Barta bounds for the 5gφ level of AlHe¹⁴⁺ at R = 0.5

An electron in ℝ³ has H = −½Δ − 13/r_A − 2/r_B in atomic units, with A and B fixed 0.5 apart. With ξ = (r_A+r_B)/0.5 and η = (r_B−r_A)/0.5, 5gφ is ρ³e^(3iφ)f(ξ)g(η), in cylindrical ρ and φ, where f has no node and g has one node. We enclose its energy E without any integral.

Bounds are rounded outwards (lower ones down, upper ones up). Gaps come from the printed bounds.

For E = −8p², 2r_Ar_B(H−E) acts on fg as the sum of
X = −(ξ²−1)∂² − 8ξ∂ + p²(ξ²−1) − 7.5ξ and Y = −(1−η²)∂² + 8η∂ + p²(1−η²) − 5.5η.
X's lowest eigenvalue α and Y's second β grow with p and cancel at 5gφ, so α + β ≥ 0 at some p proves E ≥ −8p². Barta's inequality, applied between the nodes, keeps them within the ranges of Xf/f and Yg/g for trial functions with the right numbers of nodes. These ratios have poles unless Xf and Yg vanish at the nodes.

From below, take p = 0.75, t = (ξ−1)/(ξ+1) in [0,1), and f = (ξ+1)^(1) e^(−0.75ξ)h(t). Then Xf/f has the term (1.5×5 − 7.5)ξ = 0, and the rest is −5.5 − 4t − [t(1−t)²h″ + (4 − 3t − 4t²)h′]/h. Put h = exp(∫v dt) with v = 0.458. That makes the rest
−7.332 − 2.8358t + 2.2515t² − 0.2098t³,
whose turning and end values are −7.3320 at t = 0, −8.2857 at 0.70 and −8.1260 at 1. So α ≥ −8.286.
Put g = (η−0.136)exp(∫v dη) with v = ℓ + (η−0.136)(0.023 − 0.002η), where ℓ ≈ 0.5543 has the least degree that makes Yg vanish at 0.136. Then Yg/g = 0.5625 − 5.5η − 0.5625η² − (1−η²)(0.3270 + 0.0217η − 0.0017η² − (9×10⁻⁵)η³ + (4×10⁻⁶)η⁴) + 8η(0.5511 + 0.0233η − 0.002η²) − (−8.1048 − 1.1125η − 0.046η² + 0.004η³), the last bracket coming from differentiating the factor (η−0.136). That is
8.3402 − 0.0002η − 0.0017η² + 0.0017η³ − 0.0017η⁴ − (9×10⁻⁵)η⁵ + (4×10⁻⁶)η⁶,
whose turning and end values are 8.3354 at η = −1, 8.3403 at −0.05 and 8.3384 at 1. So β ≥ 8.335, α + β ≥ 0.049, and E ≥ −8(0.75)² ≥ −4.500. Here and below, coefficients are shown rounded, but each step and value uses the exact ones.

From above, take p = 0.735, and f = (ξ+1)^(1.1) e^(−0.735ξ)h(t). Then Xf/f has the term (1.47×5.1 − 7.5)ξ ≤ −0.003, and the rest is −6.017 − 4.51t − [t(1−t)²h″ + (4 − 2.74t − 4.2t²)h′]/h. Put h = exp(∫v dt) with v = 0.7. That makes the rest
−8.817 − 3.082t + 3.92t² − 0.49t³,
whose turning and end values are −8.817 at t = 0, −9.456 at 0.43 and −8.469 at 1. Adding the ξ term's −0.003, α ≤ −8.47.
Put g = (η−0.14)exp(∫v dη) with v ≈ 0.571, which makes Yg vanish at 0.14. Then Yg/g = 0.540 − 5.5η − 0.540η² − (1−η²)(0.326) + 8η(0.571) − (−8.160 − 1.142η)
= 8.374 + 0.212η − 0.214η²,
whose turning and end values are 7.948 at η = −1, 8.426 at 0.50 and 8.372 at 1. So β ≤ 8.43, α + β ≤ −0.04, and E ≤ −8(0.735)² ≤ −4.32.

At p = 0.75, α's floor −8.286 becomes −9.50 without the coefficient 0.458. At p = 0.75, β's floor 8.335 becomes 6.17 with the node 0.136 at 0.086, 6.31 with the node 0.136 at 0.186, 8.12 without the coefficient 0.023 and 8.317 without the coefficient −0.002. Without (ξ+1)^(1), Xf/f would fall like −1.5ξ and give no bound.

Tuning p, the nodes and the polynomials in the two exponents, of the listed degrees in t and η, gives these bounds on E. It starts from a fit to the finite-difference results below. The slack is how far the floors lie under α and β at the true p.
degrees | lower | upper | gap/(−E) | slack under α, β | time
0, 1 | −4.76 | −3.64 | 25% | 1, 0.2 | 70 ms
0, 2 | −4.72 | −3.65 | 24% | 1, 0.006 | 0.1 s
1, 3 | −4.49 | −4.38 | 2.5% | 0.01, 0.0003 | 0.1 s
1, 4 | −4.49 | −4.38 | 2.5% | 0.01, 1×10⁻⁶ | 0.2 s
2, 5 | −4.4873 | −4.4856 | 0.038% | 0.002, <10⁻⁶ | 0.2 s
3, 7 | −4.48686 | −4.48667 | 0.0042% | 6×10⁻⁵, <10⁻⁶ | 0.2 s
4, 9 | −4.4868457 | −4.4868389 | 0.00015% | 1×10⁻⁵, <10⁻⁶ | 0.2 s

Finite differences, uncertified, give E ≈ −4.48684 and α = −β ≈ −8.338, with g vanishing at η ≈ 0.136.